A wire network of eight cells at flux 1/3 per square

1 2 3 3 4
5 6 7 3 8

Equal digits mark the unit squares of one cell, and thin wires follow the cells' outlines. With f = 1/3 flux quanta per square, bound the lowest eigenvalue λ of (−i d/ds − a)², where a is the vector potential along a wire and junctions are Kirchhoff. In a superconductor, λ sets the Little–Parks shift of Tc.

Bounds are rounded outwards (lower ones down, upper ones up). Percentages come from the printed bounds.

From the picture's lower left corner, the junctions are at A(1, 2), B(2, 2), C(4, 2), D(0, 1), E(1, 1), F(2, 1), G(4, 1), H(5, 1), I(1, 0), J(2, 0), K(3, 0), L(4, 0). A ring of length P whose flux is δ from an integer costs at least (2πδ/P)². Share out each wire's kinetic energy among rings:

cells enclosed | wires | P | flux | level | share | share×level ≥
1 | AD AE DE | 4 | 1/3 | π²/36 | 1/4 | 0.0685
2 | AB AE BF EF | 4 | 1/3 | π²/36 | 1/4 | 0.0685
4 | CG CH GH | 4 | 1/3 | π²/36 | 1/4 | 0.0685
5 | DE DI EI | 4 | 1/3 | π²/36 | 1/4 | 0.0685
6 | EF EI FJ IJ | 4 | 1/3 | π²/36 | 1/4 | 0.0685
7 | FJ FK JK | 4 | 1/3 | π²/36 | 1/4 | 0.0685
8 | GH GL HL | 4 | 1/3 | π²/36 | 1/4 | 0.0685
2, 3 | AB AE BC CG EF FK GL KL | 10 | 4/3 | π²/225 | 1/4 | 0.0109
3, 7 | BC BF CG FJ GL JK KL | 8 | 4/3 | π²/144 | 1/2 | 0.0342
3, 4, 8 | BC BF CH FK HL KL | 10 | 5/3 | π²/225 | 1/4 | 0.0109

No wire's shares may exceed 1 in all, and each wire collects share×level from every ring through it. The phase θ is for later.

wire | cells beside it | ℓ | θ = 2πf∫x dy | share used | cost per probability
AB | 2 | 1 | 0 | 1/2 | 0.0685 + 0.0109 = 0.0794
AD | 1 | 2 | 0 | 1/4 | 0.0685
AE | 1, 2 | 1 | −2π/3 | 3/4 | 0.0685 + 0.0685 + 0.0109 = 0.1479
BC | 3 | 2 | 0 | 1 | 0.0109 + 0.0342 + 0.0109 = 0.0560
BF | 2, 3 | 1 | −4π/3 | 1 | 0.0685 + 0.0342 + 0.0109 = 0.1136
CG | 3, 4 | 1 | −8π/3 | 1 | 0.0685 + 0.0109 + 0.0342 = 0.1136
CH | 4 | 2 | −10π/3 | 1/2 | 0.0685 + 0.0109 = 0.0794
DE | 1, 5 | 1 | 0 | 1/2 | 0.0685 + 0.0685 = 0.1370
DI | 5 | 2 | 0 | 1/4 | 0.0685
EF | 2, 6 | 1 | 0 | 3/4 | 0.0685 + 0.0685 + 0.0109 = 0.1479
EI | 5, 6 | 1 | −2π/3 | 1/2 | 0.0685 + 0.0685 = 0.1370
FJ | 6, 7 | 1 | −4π/3 | 1 | 0.0685 + 0.0685 + 0.0342 = 0.1712
FK | 3, 7 | 2 | −2π | 3/4 | 0.0685 + 0.0109 + 0.0109 = 0.0903
GH | 4, 8 | 1 | 0 | 1/2 | 0.0685 + 0.0685 = 0.1370
GL | 3, 8 | 1 | −8π/3 | 1 | 0.0685 + 0.0109 + 0.0342 = 0.1136
HL | 8 | 2 | −10π/3 | 1/2 | 0.0685 + 0.0109 = 0.0794
IJ | 6 | 1 | 0 | 1/4 | 0.0685
JK | 7 | 1 | 0 | 3/4 | 0.0685 + 0.0342 = 0.1027
KL | 3 | 1 | 0 | 1 | 0.0109 + 0.0342 + 0.0109 = 0.0560

The cheapest wire bounds the whole, so λ ≥ 0.0560, set by BC and KL. From above, London's trial state has constant modulus. If its phase winds (0, 0, 1, 0, 0, 1, 0, 0) times around the cells, its loop currents 2πj obey Kirchhoff's equations, with lengths as resistances and winding − flux as the source:

4j₁ − j₂ − j₅ = −1/3
−j₁ + 4j₂ − j₃ − j₆ = −1/3
−j₂ + 8j₃ − j₄ − 2j₇ − j₈ = 1 − 1
−j₃ + 4j₄ − j₈ = −1/3
−j₁ + 4j₅ − j₆ = −1/3
−j₂ − j₅ + 4j₆ − j₇ = 1 − 1/3
−2j₃ − j₆ + 4j₇ = −1/3
−j₃ − j₄ + 4j₈ = −1/3

Thus j ≈ (−0.135024, −0.112378, −0.071977, −0.135104, −0.094384, 0.090822, −0.096616, −0.135104), and Σj×(right side) ≈ 0.2968. Times 4π², over the total length 25, this gives λ ≤ 0.4687. The windings (0, 0, 1, 0, 0, 1, 0, 1) give the next-lowest value, 0.4930.

Solving on each wire gives an exact count. The levels below k² number Σ⌊kℓ/π⌋ plus the negative pivots of the Hermitian matrix with diagonal Σ cot kℓ and off-diagonals −Σexp(iθ)/sin kℓ.

Here every kℓ is below π, so only the pivots count.

k | pivots, A to L | count
0.5868 | 3.43, 2.48, 1.87, 1.83, 3.27, 2.75, 2.46, 0.562, 2.18, 2.01, 1.74, 0.0032 | 0
0.5869 | 3.43, 2.47, 1.87, 1.83, 3.27, 2.74, 2.46, 0.560, 2.18, 2.00, 1.73, −0.0015 | 1

The count gives 0.34433 ≤ λ ≤ 0.34446. The rings reach 16% of that upper bound, and London's exceeds it by 36%.

The three methods at this and other fields:

flux f | rings' bound, best shares | λ | London's bound | windings
1/12 | 0.0421 | 0.0793 to 0.0794 | 0.0828 | (0, 0, 0, 0, 0, 0, 0, 0)
1/6 | 0.0685 | 0.135 to 0.136 | 0.151 | (0, 0, 1, 0, 0, 0, 0, 0)
1/4 | 0.0907 | 0.222 to 0.223 | 0.332 | (0, 0, 1, 0, 0, 1, 0, 0)
1/3 | 0.0599 | 0.34433 to 0.34446 | 0.469 | (0, 0, 1, 0, 0, 1, 0, 0)
5/12 | 0.0930 | 0.372 to 0.373 | 0.524 | (1, 0, 2, 0, 0, 1, 0, 0)
1/2 | 0.137 | 0.350 to 0.351 | 0.504 | (0, 1, 1, 0, 1, 0, 1, 1)